16 strictly correlated dipoles in a harmonic dot

In the continuous plane, 16 dipoles have the angle-averaged density ρ of oscillator orbitals of unit length, with four internal states. By radial nodes and angular momentum, the occupations are 4 in (0, 0), 8 in (0, 1) and 4 in (1, 0). Pairs at distance d repel with w = 1/d³. V is the least mean repulsion of any plan, a joint distribution of the 16 positions with density ρ.

Bounds on V are rounded outwards (lower ones down, upper ones up), and percentages come from the printed numbers unless stated otherwise.

A first bound uses only ∫r²ρ = 4·1 + 8·2 + 4·3 = 32. As Σ_{i<j} d² = 16Σ|r_i|² − |Σr_i|², the mean d² of the 120 pairs is at most (2/15)·32 ≈ 4.27, and since w is falling and convex in d², V is at least 120 times w at that d²: V ≥ 13.6.

Upper bounds. The mean number N(r) within r is 1, 2, … at r = 0.365, 0.533, 0.673, 0.800, 0.920, 1.03, 1.14, 1.25, 1.36, 1.47, 1.58, 1.70, 1.84, 2.01, 2.25. Cut ρ into 1600 thin annuli of equal weight, deal them into 100 equally likely configurations, optimize each one's angles and rotate it at random. Placing dipoles at N(r) = t, 1 + t, 2 + t, … for 0 < t < 1 gives V ≤ 60.99, the zigzag t, 2 − t, 2 + t, 4 − t, 4 + t, … gives 59.96, and annealing the deal gives 59.38 (6 s).

Lower bounds. Suppose w ≥ g = u(r) + u(r′) + Σ_{l≤L} K_l(r, r′) cos lθ at all radii and mutual angles θ, where each kernel K_l is positive semidefinite. Summed over all pairs and self-pairs, its term is a sum of squared multipole moments, which average at least those of ρ (zero for l > 0). So V ≥ 15∫ρu + ½∬ρρK₀ − ½Σ∫ρK_l(r, r). A semidefinite program finds g in 20 radial splines, and interval arithmetic checks it everywhere, lowering it slightly where needed. Gaps to the best plan are relative to its repulsion:
L | unknowns | V ≥ | gap | time | g at r = r′ = 1.3
0 | 210 | 18.78 | 68% | 5 s | 0.0569
1 | 420 | 35.70 | 40% | 7 s | 0.1585 + 0.1890 cos θ
2 | 630 | 46.63 | 21% | 8 s | 0.3051 + 0.4585 cos θ + 0.2102 cos 2θ
3 | 840 | 53.25 | 10% | 8 s | 0.4788 + 0.7615 cos θ + 0.4609 cos 2θ + 0.1854 cos 3θ
4 | 1050 | 56.63 | 4.6% | 10 s | 0.6489 + 1.0530 cos θ + 0.6922 cos 2θ + 0.3707 cos 3θ + 0.1395 cos 4θ
6 | 1470 | 58.75 | 1.1% | 18 s | 0.8993 + 1.4809 cos θ + 1.0505 cos 2θ + 0.6573 cos 3θ + 0.3559 cos 4θ + 0.1564 cos 5θ + 0.0458 cos 6θ
8 | 1890 | 58.86 | 0.88% | 38 s | 0.9421 + 1.5522 cos θ + 1.1123 cos 2θ + 0.7103 cos 3θ + 0.3991 cos 4θ + 0.1908 cos 5θ + 0.0701 cos 6θ + 0.0159 cos 7θ + 0.0006 cos 8θ
12 | 2730 | 58.88 | 0.84% | 68 s | 0.9440 + 1.5564 cos θ + 1.1118 cos 2θ + 0.7128 cos 3θ + 0.4010 cos 4θ + 0.1947 cos 5θ + 0.0726 cos 6θ + 0.0193 cos 7θ + 0.0015 cos 8θ + 0.0016 cos 9θ + 0.0025 cos 10θ + 0.0028 cos 11θ + 0.0009 cos 12θ

So 58.88 ≤ V ≤ 59.38. What follows is uncertified. In the best plan, multipole fluctuations account for 4% of the unrounded gap (l = 0), 7% (l = 1), 7% (l = 2), 5% (l = 3), 5% (l = 4) and 4% (l = 5). The rest is any other l, w − g on the plan's pairs, and discretization.

The bound's derivative approximates the Kantorovich potential v = δV/δρ; a trap −v would balance the repulsion. The last three columns are averages over the best plan, for a dipole at r and for the count within r:
r | N(r) | ρ | v − v(2.7) | outward force | distance to nearest neighbour | count's variance
0.16 | 0.20 | 2.5 | 22.9 | 7.7 | 0.68 | 0.2
0.28 | 0.60 | 2.4 | 21.8 | 11 | 0.67 | 0.2
0.57 | 2.26 | 1.9 | 17.7 | 16 | 0.70 | 0.4
0.79 | 3.92 | 1.6 | 14.3 | 15 | 0.73 | 0.5
0.98 | 5.52 | 1.4 | 11.6 | 14 | 0.77 | 0.4
1.2 | 7.51 | 1.2 | 8.70 | 12 | 0.83 | 0.5
1.3 | 8.44 | 1.1 | 7.51 | 12 | 0.85 | 0.6
1.5 | 10.28 | 0.95 | 5.41 | 9.4 | 0.92 | 0.6
1.7 | 11.97 | 0.73 | 3.74 | 7.3 | 1.0 | 0.8
2 | 13.95 | 0.42 | 1.94 | 4.5 | 1.1 | 0.7
2.4 | 15.39 | 0.14 | 0.567 | 2.4 | 1.3 | 0.3
2.7 | 15.80 | 0.048 | 0 | 1.5 | 1.5 | 0.2

How closely the rounded series for g follow w at r = r′ = 1.3 (rounded and not yet lowered, they can slightly exceed it):
θ | w | L = 1 | L = 2 | L = 4 | L = 12
15° | 25.5851 | 0.3411 | 0.9300 | 2.5974 | 4.1525
30° | 3.2816 | 0.3222 | 0.8073 | 1.8372 | 2.3932
45° | 1.0152 | 0.2921 | 0.6293 | 0.9919 | 1.0152
60° | 0.4552 | 0.2530 | 0.4293 | 0.3889 | 0.4313
75° | 0.2522 | 0.2074 | 0.2417 | 0.1296 | 0.2508
90° | 0.1609 | 0.1585 | 0.0949 | 0.0962 | 0.1605
105° | 0.1139 | 0.1096 | 0.0044 | 0.1088 | 0.1135
120° | 0.0876 | 0.0640 | −0.0293 | 0.0773 | 0.0869
150° | 0.0631 | −0.0052 | 0.0131 | 0.0133 | 0.0632
180° | 0.0569 | −0.0305 | 0.0568 | 0.0569 | 0.0467

Each program's dual is a relaxed pair distribution. In any plan 16 + 2⟨Σ_{i<j} cos lθ⟩ is a mean square, but these distributions need to keep it nonnegative only for l ≤ L:
l | L = 1 | L = 2 | L = 4 | L = 12 | plan
1 | 0.2 | 0.1 | 0.2 | 0.04 | 0.4
2 | −215 | 0.6 | 1.6 | 2.4 | 1.7
3 | 57 | −198 | 0.3 | 1.0 | 1.2
4 | 233 | 74 | 8 | 1.5 | 2.1
5 | −50 | 32 | −146 | 12 | 13
6 | −175 | 191 | 87 | 10 | 5